Partition function of an Ising spin glass on an antiprism over a 5-gon

Spins σ = ±1 on sites a to j have H = −ΣJσσ′ over 20 bonds.
J = 1: ab, ac, bc, de, fh, hi, ij
J = −1: ai, aj, bd, bj, cd, ce, df, ef, eg, fg, gh, gi, hj
Bound ln Z at kT = 2.

Bounds are rounded outwards (lower ones down, upper ones up), and the gaps between them come from the printed numbers.

As a trial state, keep only the tree ab, ai, aj, bc, cd, ce, fh, gh, gi. Correlations multiply along it, with t = tanh(1/2) = 0.4621, so the other bonds' J⟨σσ⟩ are: ac via b, t²; bd via c, t²; bj via a, t²; de via c, t²; df via cbaigh, −t⁷; ef via cbaigh, −t⁷; eg via cbai, t⁵; fg via h, t²; hi via g, t²; hj via gia, −t⁴; ij via a, t². Gibbs–Bogoliubov adds (7t² − t⁴ + t⁵ − 2t⁷)/T to 10 ln 2 + 9 ln cosh(1/2), so ln Z ≥ 8.743. Retuning the tree's correlations gives 9.374, with bc moving most, to 0.88.

If a random tree contains each bond with probability ρ, then H is the mean of tree models with couplings J/ρ, and convexity bounds ln Z from above. With the three trees
ab, ai, bc, bd, de, df, fg, hj, ij
aj, bd, cd, de, df, fh, gh, gi, hj
ab, ac, bj, cd, ce, ef, eg, fh, hi
equally likely, ln Z ≤ 10 ln 2 + (14/3) ln cosh(3/4) + (13/3) ln cosh(3/2) ≤ 11.844. Over all 30,250 spanning trees, ρ is the effective resistance: 47/110 on ab, aj, bc, cd, de, ef, fg, gh, hi, ij; 26/55 on ac, ai, bd, bj, ce, df, eg, fh, gi, hj. That gives 11.625.

Any n sites can hold Σρ ≤ n − 1, and within that limit the best ρ evens out |J|/ρ. The densest part is the whole graph, with Σ|J| = 20 for nine tree bonds. So ln Z ≤ 10 ln 2 + 9 ln cosh(10/9) ≤ 11.620, whatever the signs.

Splitting Z by the relative signs of some spins merges them into one, which feels the sum of their fields. Each line bounds one branch's ln Z with its own best ρ, after any constant ΣJσσ′/T among the merged spins.
e = f: field −c − 2g + h; −1/2 + 9 ln 2 + 7 ln cosh(15/14) + ln cosh(1) ≤ 9.5967
e = −f: field −c + 2d − h; 1/2 + 9 ln 2 + 7 ln cosh(15/14) + ln cosh(1) ≤ 10.5967
e = f = b: field a − d − 2g + h − j; −1/2 + 8 ln 2 + 5 ln cosh(6/5) + 2 ln cosh(3/4) ≤ 8.5302
e = f = −b: field −a − 2c + d − 2g + h + j; −1/2 + 8 ln 2 + 6 ln cosh(5/4) + ln cosh(1) ≤ 9.2935
e = −f = b: field a + d − h − j; 1/2 + 8 ln 2 + 5 ln cosh(1) + 2 ln cosh(3/4) ≤ 8.7307
e = −f = −b: field −a − 2c + 3d − h + j; 1/2 + 8 ln 2 + 2 ln cosh(3/2) + 4 ln cosh(9/8) + ln cosh(1) ≤ 10.3181
e = f = b = i: field −d − 3g + 2h; −1/2 + 7 ln 2 + 2 ln cosh(3/2) + 4 ln cosh(5/8) ≤ 6.7981
e = f = b = −i: field 2a − d − g − 2j; −1/2 + 7 ln 2 + 2 ln cosh(5/4) + 4 ln cosh(3/4) ≤ 6.6566
e = f = −b = i: field −2a − 2c + d − 3g + 2h + 2j; −1/2 + 7 ln 2 + 5 ln cosh(3/2) + ln cosh(1) ≤ 9.0631
e = f = −b = −i: field −2c + d − g; −1/2 + 7 ln 2 + 2 ln cosh(1) + 4 ln cosh(5/8) ≤ 5.9548
e = −f = b = i: field d − g; 1/2 + 7 ln 2 + 6 ln cosh(7/12) ≤ 6.3198
e = −f = b = −i: field 2a + d + g − 2h − 2j; 1/2 + 7 ln 2 + 3 ln cosh(4/3) + ln cosh(1) + 2 ln cosh(3/4) ≤ 8.4245
e = −f = −b = i: field −2a − 2c + 3d − g + 2j; 1/2 + 7 ln 2 + 4 ln cosh(3/2) + 2 ln cosh(3/4) ≤ 9.2904
e = −f = −b = −i: field −2c + 3d + g − 2h; 1/2 + 7 ln 2 + 2 ln cosh(3/2) + 2 ln cosh(1) + 2 ln cosh(3/4) ≤ 8.4471
The table sums Z over these branches and those of further splits, giving each its own retuned tree for the lower bound. The spins are picked greedily for the upper bound, in an untimed search. Gaps are relative to ln Z − 10 ln 2, which by enumeration is 2.927.
spins merged | ln Z ≥ | ln Z ≤ | gap | time
ef | 9.525 | 10.910 | 47% | 0.1 s
efb | 9.580 | 10.867 | 44% | 0.2 s
efbi | 9.759 | 10.352 | 20% | 0.3 s
efbih | 9.816 | 9.968 | 5.2% | 0.4 s
efbihc | 9.836 | 9.905 | 2.4% | 0.6 s
efbihca | 9.858 | 9.859 | 0.034% | 0.09 s

Of ten rings of 3 bonds, efg and hij are frustrated; of ten rings of 4 bonds, aihj, degf, efhg and ghji are frustrated. Enumeration gives the levels −14 (×10), −10 (×28), −6 (×154), −2 (×280), … and ln Z = 9.858. Bethe's choice ρ = 1 gives 9.334, which the bounds already show to be too low. At other temperatures, without branching, ln Z is bounded as follows.
T | tree ≥ | exact | reweighted ≤
8 | 7.01 | 7.10 | 7.28
4 | 7.38 | 7.64 | 8.26
1 | 15.72 | 16.36 | 20.80
1/2 | 29.42 | 30.30 | 40.70